Local energies for hard-core bosons on an open ladder of three rungs

The bonds ⟨ij⟩ are 1–2, 1–3, 2–4, 3–4, 3–5, 4–6, 5–6. N bosons, at most one to a site, have H = Σ [V nᵢnⱼ − t(bᵢ†bⱼ + bⱼ†bᵢ)]. Enclose the lowest eigenvalue E₀ for
  (a) N = 3; t = 1; V = 3
  (b) N = 3; t = 1 on 3–4, 2 on 1–2, 5–6 and 3 elsewhere; V = 1 on 3–4 and 3 elsewhere
  (c) N = 3; t = 2; V = 1

Bounds are rounded outwards (lower ones down, upper ones up). Percentages come from the rounded numbers as printed.

(a) No off-diagonal element is positive, so by Perron–Frobenius some ground state is nonnegative and has every symmetry. Up to the site permutations (1 5)(2 6) and (1 2)(3 4)(5 6), the amplitudes (with their weights) are ψ₁ on 111000 (4), ψ₂ on 110010 (4), ψ₃ on 101100 (4), ψ₄ on 101010 (2), ψ₅ on 101001 (4), ψ₆ on 100110 (2). The weight w counts the configurations that share an amplitude. H is symmetric for the squared norm Σ wψ², and ⟨H⟩ = Σ wψ(Hψ)/Σ wψ². On the amplitudes, H acts as
  (Hψ)₁ = 5ψ₁ − ψ₂ − ψ₃
  (Hψ)₂ = −ψ₁ + 2ψ₂ − ψ₅ − ψ₆
  (Hψ)₃ = −ψ₁ + 5ψ₃ − ψ₅ − ψ₆
  (Hψ)₄ = 6ψ₄ − 2ψ₅ − ψ₆
  (Hψ)₅ = −ψ₂ − ψ₃ − ψ₄ + 2ψ₅ − ψ₆
  (Hψ)₆ = −2ψ₂ − 2ψ₃ − ψ₄ − 2ψ₅
The row sums are 3, −1, 2, 3, −2, −7, so E₀ ≥ −7 (Gershgorin).

For any positive ψ, the lowest level is a weighted average of the entry-by-entry ratios Hψ/ψ, as the overlap of ψ with that nonnegative ground state shows. So the least ratio is a lower bound (Barta), while ⟨H⟩ is an upper bound. ψ = (1, 2, 1, 1, 2, 4) gives Hψ = (2, −3, −2, −2, −4, −11), with ratios 2, −1.5, −2, −2, −2, −2.75. The least gives E₀ ≥ −11/4 = −2.75, and ⟨H⟩ = (8 − 24 − 8 − 4 − 32 − 88)/(4 + 16 + 4 + 2 + 16 + 32) = −2.

ψ = (2, 6, 4, 4, 7, 16) gives Hψ = (0, −13, −5, −6, −16, −38), with ratios of about 0, −2.17, −1.25, −1.5, −2.29, −2.375. The least gives E₀ ≥ −19/8 = −2.375, and ⟨H⟩ = (−312 − 80 − 48 − 448 − 1216)/(16 + 144 + 64 + 32 + 196 + 512) = −526/241 ≤ −2.1825.

ψ = (6, 27, 16, 17, 32, 75) gives Hψ = (−13, −59, −33, −37, −71, −167), with ratios of about −2.17, −2.19, −2.06, −2.18, −2.22, −2.23. The least gives E₀ ≥ −167/75 ≥ −2.2267, and ⟨H⟩ = (−312 − 6372 − 2112 − 1258 − 9088 − 25050)/(144 + 2916 + 1024 + 578 + 4096 + 11250) = −5524/2501 ≤ −2.2087.

Hence −2.2267 ≤ E₀ ≤ −2.2087, a gap of 0.81% of the trial energy's depth below the best unsymmetrized configuration (at 0). Numerically (uncertified) E₀ ≈ −2.2089, so the lower bound has 99% of the slack.

(b) Now
  (Hψ)₁ = 5ψ₁ − 3ψ₂ − 3ψ₃
  (Hψ)₂ = −3ψ₁ + ψ₂ − 3ψ₅ − 3ψ₆
  (Hψ)₃ = −3ψ₁ + 2ψ₃ − 3ψ₅ − 3ψ₆
  (Hψ)₄ = 6ψ₄ − 4ψ₅ − ψ₆
  (Hψ)₅ = −3ψ₂ − 3ψ₃ − 2ψ₄ + 2ψ₅ − 2ψ₆
  (Hψ)₆ = −6ψ₂ − 6ψ₃ − ψ₄ − 4ψ₅
The row sums are −1, −8, −7, 1, −8, −17, so E₀ ≥ −17.

ψ = (1, 2, 2, 1, 2, 4) gives Hψ = (−7, −19, −17, −6, −18, −33), with ratios −7, −9.5, −8.5, −6, −9, −8.25. The least gives E₀ ≥ −19/2 = −9.5, and ⟨H⟩ = (−28 − 152 − 136 − 12 − 144 − 264)/(4 + 16 + 16 + 2 + 16 + 32) = −368/43 ≤ −8.5581.

ψ = (5, 11, 10, 5, 11, 20) gives Hψ = (−38, −97, −88, −34, −91, −175), with ratios of about −7.6, −8.82, −8.8, −6.8, −8.27, −8.75. The least gives E₀ ≥ −97/11 ≥ −8.8182, and ⟨H⟩ = (−760 − 4268 − 3520 − 340 − 4004 − 7000)/(100 + 484 + 400 + 50 + 484 + 800) = −9946/1159 ≤ −8.5815.

ψ = (19, 44, 40, 17, 42, 80) gives Hψ = (−157, −379, −343, −146, −362, −689), with ratios of about −8.26, −8.61, −8.575, −8.59, −8.62, −8.61. The least gives E₀ ≥ −181/21 ≥ −8.6191, and ⟨H⟩ = (−11932 − 66704 − 54880 − 4964 − 60816 − 110240)/(1444 + 7744 + 6400 + 578 + 7056 + 12800) ≤ −8.5929.

Hence −8.6191 ≤ E₀ ≤ −8.5929, a gap of 0.30% of the trial energy's depth below the best unsymmetrized configuration (at 0). Numerically E₀ ≈ −8.5933, so the lower bound has 98% of the slack.

(c) Now
  (Hψ)₁ = −2ψ₂ − 2ψ₃
  (Hψ)₂ = −2ψ₁ − ψ₂ − 2ψ₅ − 2ψ₆
  (Hψ)₃ = −2ψ₁ − 2ψ₅ − 2ψ₆
  (Hψ)₄ = 2ψ₄ − 4ψ₅ − 2ψ₆
  (Hψ)₅ = −2ψ₂ − 2ψ₃ − 2ψ₄ − ψ₅ − 2ψ₆
  (Hψ)₆ = −4ψ₂ − 4ψ₃ − 2ψ₄ − 4ψ₅
The row sums are −4, −7, −6, −4, −9, −14, so E₀ ≥ −14.

ψ = (1, 2, 2, 2, 3, 4) gives Hψ = (−8, −18, −16, −16, −23, −32), with ratios of about −8, −9, −8, −8, −7.67, −8. The least gives E₀ ≥ −9, and ⟨H⟩ = (−32 − 144 − 128 − 64 − 276 − 256)/(4 + 16 + 16 + 8 + 36 + 32) = −225/28 ≤ −8.0357.

ψ = (4, 8, 7, 7, 10, 14) gives Hψ = (−30, −64, −56, −54, −82, −114), with ratios of about −7.5, −8, −8, −7.71, −8.2, −8.14. The least gives E₀ ≥ −41/5 = −8.2, and ⟨H⟩ = (−480 − 2048 − 1568 − 756 − 3280 − 3192)/(64 + 256 + 196 + 98 + 400 + 392) = −298/37 ≤ −8.0540.

ψ = (15, 32, 28, 28, 41, 57) gives Hψ = (−120, −258, −226, −222, −331, −460), with ratios of about −8, −8.06, −8.07, −7.93, −8.07, −8.07. The least gives E₀ ≥ −331/41 ≥ −8.0732, and ⟨H⟩ = (−7200 − 33024 − 25312 − 12432 − 54284 − 52440)/(900 + 4096 + 3136 + 1568 + 6724 + 6498) ≤ −8.0574.

Hence −8.0732 ≤ E₀ ≤ −8.0574, a gap of 0.20% of the trial energy's depth below the best unsymmetrized configuration (at 0). Numerically E₀ ≈ −8.0575, so the lower bound has over 99% of the slack.